Energy bounds for the spin-½ transverse-field Ising chain with correlated random bonds

An infinite chain has spins Sₙ of length ½ (ħ = 1). A bond of type A adds −0.25 SˣₙSˣₙ₊₁ to H, and one of type B adds −SˣₙSˣₙ₊₁. Each site adds −0.75 Sᶻₙ. The letters form a Markov chain: A follows A with probability 2/3, and follows B with probability 1/4. Bound the ground-state energy per site, e.

Bounds are rounded outwards (lower ones down, upper ones up). Gaps come from the printed bounds.

A and B have frequencies 3/7 and 4/7. Share each term equally among the windows of three spins that hold it. H is the sum of the windows' operators, so e is at least the mean of their lowest levels.

bonds | frequency | operator | lowest level
AA | 2/7 | −0.125 Sˣ₁Sˣ₂ − 0.125 Sˣ₂Sˣ₃ − 0.25 Sᶻ₁ − 0.25 Sᶻ₂ − 0.25 Sᶻ₃ | −0.3789
AB | 1/7 | −0.125 Sˣ₁Sˣ₂ − 0.5 Sˣ₂Sˣ₃ − 0.25 Sᶻ₁ − 0.25 Sᶻ₂ − 0.25 Sᶻ₃ | −0.4067
BA | 1/7 | −0.5 Sˣ₁Sˣ₂ − 0.125 Sˣ₂Sˣ₃ − 0.25 Sᶻ₁ − 0.25 Sᶻ₂ − 0.25 Sᶻ₃ | −0.4067
BB | 3/7 | −0.5 Sˣ₁Sˣ₂ − 0.5 Sˣ₂Sˣ₃ − 0.25 Sᶻ₁ − 0.25 Sᶻ₂ − 0.25 Sᶻ₃ | −0.4367

So e ≥ −0.4117.

From above, cut the chain into blocks in symmetrized ground states, so that cut bonds average to zero. For example, open blocks have ground energies −0.753 for A, −0.791 for B, −1.508 for AAA, −1.546 for AAB, −1.546 for ABA, −1.586 for ABB, −1.584 for BAB and −1.626 for BBB. Cuts chosen from left to right, each after seeing the bonds of the longest allowed block and the next bond, give e ≤ −0.388 for blocks of up to 2 spins, −0.3957 for 4, −0.3980 for 6, −0.3990 for 8 and −0.3995 for 10.

In the optimized lower bounds below, each window may pass to the next any operator on their common spins, which can beat the shares printed above. A gap is the distance to −0.3995, as a fraction of |e| ≈ 0.3995.

spins | words | equal shares | gap | optimized | gap | time
3 | 4 | −0.4117 | 3.1% | −0.4055 | 1.5% | 0.08 s
4 | 8 | −0.4082 | 2.2% | −0.4020 | 0.63% | 0.3 s
5 | 16 | −0.4064 | 1.7% | −0.4010 | 0.38% | 1 s
6 | 32 | −0.4052 | 1.4% | −0.4006 | 0.28% | 25 s

Hence −0.4006 ≤ e ≤ −0.3995. The lower bound comes from the optimized windows of six spins in this table, by a separate certificate that is not printed. As an uncertified estimate, a matrix-product state on a typical sample of 1500 bonds has −0.400 per site.